Two particles of charge −1 and two of charge 2 in a parabolic dot, at coupling 0.19

In the 3D continuum and in oscillator units, H = Σ (pᵢ² + rᵢ²)/2 + 0.19Σ qᵢqⱼ/rᵢⱼ, with each pair counted once, q = −1 for two particles and q = 2 for two, and no exchange symmetry imposed. Bound the lowest energy E.

Final and intermediate bounds are rounded outwards (lower ones down, upper ones up). Gaps come from the printed numbers.

1. Hall and Post's identity. Σ pᵢ² = ((Σ pᵢ)² + Σ (pᵢ − pⱼ)²)/4, and the same holds for positions. A pair has r = rᵢⱼ, −i∇ = (pᵢ − pⱼ)/2 and g = 2qᵢqⱼ times the coupling. H is the centre of mass, at 3/2, plus 1/2 of a sum over pairs of h = −∇² + r²/4 + g/r, with g = 0.38 for one −− pair, 1.52 for one ++ pair and −0.76 for four +− pairs. Replacing each h by its lowest level bounds E from below. That is an s level, so only s levels count here. At g = 0 the first two are 3/2 and 7/2. In the first, ⟨1/r⟩ = √(2/π), which is between 0.79788 and 0.79789, ⟨r⟩ is twice that, and 1/r has the variance 1 − 2/π < 0.3634.

2. Shared kinetic energy and Bazley. An attraction can take a share t of the kinetic energy, which makes a hydrogen atom at −g²/(4t) and leaves an oscillator scaled by √(1 − t). By Cauchy–Schwarz, a repulsion lifts the lowest level by at least g/⟨r⟩, up to the next s level (Bazley).
g = 0.38: h ≥ 1.5 + min(0.38/(2·0.79789), 2) ≥ 1.73812
g = 1.52: h ≥ 1.5 + min(1.52/(2·0.79789), 2) ≥ 2.45251
g = −0.76: h ≥ 1.5·√0.6 − 0.76²/(4·0.4) ≥ 0.80089
So E ≥ 3/2 + (1/2)·1.73812 + (1/2)·2.45251 + 2·0.80089 ≥ 5.1970.

3. Temple's inequality. In the ground state at g = 0, h has the mean 3/2 + g√(2/π) and the variance g²(1 − 2/π). If the mean is below the second s level, the lowest is at least mean − variance/(second − mean). A repulsion only raises levels, and for an attraction, Weyl's inequality bounds the second s level by the oscillator's second plus the atom's first.
g = 0.38: the second s level is at least 3.5, and the mean is between 1.80319 and 1.80320, so h ≥ 1.80319 − 0.3634·0.38²/(3.5 − 1.80320) ≥ 1.77226.
g = 1.52: the second s level is at least 3.5, and the mean is between 2.71278 and 2.71279, so h ≥ 2.71278 − 0.3634·1.52²/(3.5 − 2.71279) ≥ 1.64622, and step 2's value stays.
g = −0.76: the second s level is at least 3.5·√0.73 − 0.76²/(4·0.27) ≥ 2.455, and the mean is between 0.89360 and 0.89361, so h ≥ 0.89360 − 0.3634·0.76²/(2.455 − 0.89361) ≥ 0.75916, and step 2's value stays.
So E ≥ 3/2 + (1/2)·1.77226 + (1/2)·2.45251 + 2·0.80089 ≥ 5.2141.

4. A squeezed Gaussian. Any state's mean energy bounds E from above. Take the ground state without charges, and multiply the variance of each relative (Jacobi) mode by some u, which makes its energy 0.75(u + 1/u). A pair whose variance is multiplied by s has ⟨1/r⟩ = √(2/π)/√s. A like pair has its group's factor. The variance of a +− pair comes from each particle's offset from its group's centre, with the share (n − 1)/(2n) for a group of n, and the rest from the centres' separation. Take u = 0.95 for the mode within the negative charges, 1.07 for the mode within the positive charges and 0.83 for the motion of one sign against the other. A +− pair's variance is then multiplied by (1/4)·0.95 + (1/4)·1.07 + (1/2)·0.83 = 0.92.
The relative oscillators give 0.75·(0.95 + 1/0.95 + 1.07 + 1/1.07 + 0.83 + 1/0.83) ≤ 4.53153, and the charges 0.19·√(2/π)·(1/√0.95 + 4/√1.07 − 8/√0.92) ≤ −0.52265. So E ≤ 3/2 + 4.53153 − 0.52265 ≤ 5.5089.

Result: 5.2141 ≤ E ≤ 5.5089. Relative to the attraction in the free ground state, 4·0.38·√(2/π) ≈ 1.21, the gaps are 25.8% (shared kinetic energy and Bazley) and 24.4% (Temple). So the charges lower the energy from 6.

Second case. H = Σ (pᵢ² + rᵢ²)/2 + 0.25Σ qᵢqⱼ/rᵢⱼ, with each pair counted once, q = −1 for two particles and q = 2 for two, and no exchange symmetry imposed.

1. Hall and Post's identity. H is the centre of mass, at 3/2, plus 1/2 of a sum over pairs of h = −∇² + r²/4 + g/r, with g = 0.5 for one −− pair, 2 for one ++ pair and −1 for four +− pairs.

2. Shared kinetic energy and Bazley.
g = 0.5: h ≥ 1.5 + min(0.5/(2·0.79789), 2) ≥ 1.8133
g = 2: h ≥ 1.5 + min(2/(2·0.79789), 2) ≥ 2.7533
g = −1: h ≥ 1.5·√0.5 − 1²/(4·0.5) ≥ 0.5606
So E ≥ 3/2 + (1/2)·1.8133 + (1/2)·2.7533 + 2·0.5606 ≥ 4.904.

3. Temple's inequality.
g = 0.5: the second s level is at least 3.5, and the mean is between 1.8989 and 1.8990, so h ≥ 1.8989 − 0.3634·0.5²/(3.5 − 1.8990) ≥ 1.8421.
g = 2: the second s level is at least 3.5, and the mean is between 3.0957 and 3.0958, so h ≥ 3.0957 − 0.3634·2²/(3.5 − 3.0958) ≥ −0.5006, and step 2's value stays.
g = −1: the second s level is at least 3.5·√0.66 − 1²/(4·0.34) ≥ 2.108, and the mean is between 0.7021 and 0.7022, so h ≥ 0.7021 − 0.3634·1²/(2.108 − 0.7022) ≥ 0.4435, and step 2's value stays.
So E ≥ 3/2 + (1/2)·1.8421 + (1/2)·2.7533 + 2·0.5606 ≥ 4.918.

4. A squeezed Gaussian. Take u = 0.9 for the mode within the negative charges, 1.1 for the mode within the positive charges and 0.8 for the motion of one sign against the other. A +− pair's variance is then multiplied by (1/4)·0.9 + (1/4)·1.1 + (1/2)·0.8 = 0.9.
The relative oscillators give 0.75·(0.9 + 1/0.9 + 1.1 + 1/1.1 + 0.8 + 1/0.8) ≤ 4.5527, and the charges 0.25·√(2/π)·(1/√0.9 + 4/√1.1 − 8/√0.9) ≤ −0.7110. So E ≤ 3/2 + 4.5527 − 0.7110 ≤ 5.342.

Result: 4.918 ≤ E ≤ 5.342. Relative to the attraction in the free ground state, 4·0.5·√(2/π) ≈ 1.60, the gaps are 27.4% (shared kinetic energy and Bazley) and 26.5% (Temple). So the charges lower the energy from 6.

Third case. H = Σ (pᵢ² + rᵢ²)/2 + 0.35Σ qᵢqⱼ/rᵢⱼ, with each pair counted once, q = −1 for two particles and q = 2 for two, and no exchange symmetry imposed.

1. Hall and Post's identity. H is the centre of mass, at 3/2, plus 1/2 of a sum over pairs of h = −∇² + r²/4 + g/r, with g = 0.7 for one −− pair, 2.8 for one ++ pair and −1.4 for four +− pairs.

2. Shared kinetic energy and Bazley.
g = 0.7: h ≥ 1.5 + min(0.7/(2·0.79789), 2) ≥ 1.9386
g = 2.8: h ≥ 1.5 + min(2.8/(2·0.79789), 2) ≥ 3.2546
g = −1.4: h ≥ 1.5·√0.4 − 1.4²/(4·0.6) ≥ 0.1320
So E ≥ 3/2 + (1/2)·1.9386 + (1/2)·3.2546 + 2·0.1320 ≥ 4.360.

3. Temple's inequality.
g = 0.7: the second s level is at least 3.5, and the mean is between 2.0585 and 2.0586, so h ≥ 2.0585 − 0.3634·0.7²/(3.5 − 2.0586) ≥ 1.9349, and step 2's value stays.
g = 2.8: the second s level is at least 3.5, and the mean is between 3.7340 and 3.7341, which is too weak for Temple's inequality, so step 2's value stays.
g = −1.4: the second s level is at least 3.5·√0.55 − 1.4²/(4·0.45) ≥ 1.506, and the mean is between 0.3829 and 0.3830, so h ≥ 0.3829 − 0.3634·1.4²/(1.506 − 0.3830) ≥ −0.2514, and step 2's value stays.
So Temple's inequality gains nothing here.

4. A squeezed Gaussian. Take u = 0.9 for the mode within the negative charges, 1.1 for the mode within the positive charges and 0.7 for the motion of one sign against the other. A +− pair's variance is then multiplied by (1/4)·0.9 + (1/4)·1.1 + (1/2)·0.7 = 0.85.
The relative oscillators give 0.75·(0.9 + 1/0.9 + 1.1 + 1/1.1 + 0.7 + 1/0.7) ≤ 4.6116, and the charges 0.35·√(2/π)·(1/√0.9 + 4/√1.1 − 8/√0.85) ≤ −1.0637. So E ≤ 3/2 + 4.6116 − 1.0637 ≤ 5.048.

Result: 4.360 ≤ E ≤ 5.048. The gap is 30.9% of the attraction in the free ground state, 4·0.7·√(2/π) ≈ 2.23. So the charges lower the energy from 6.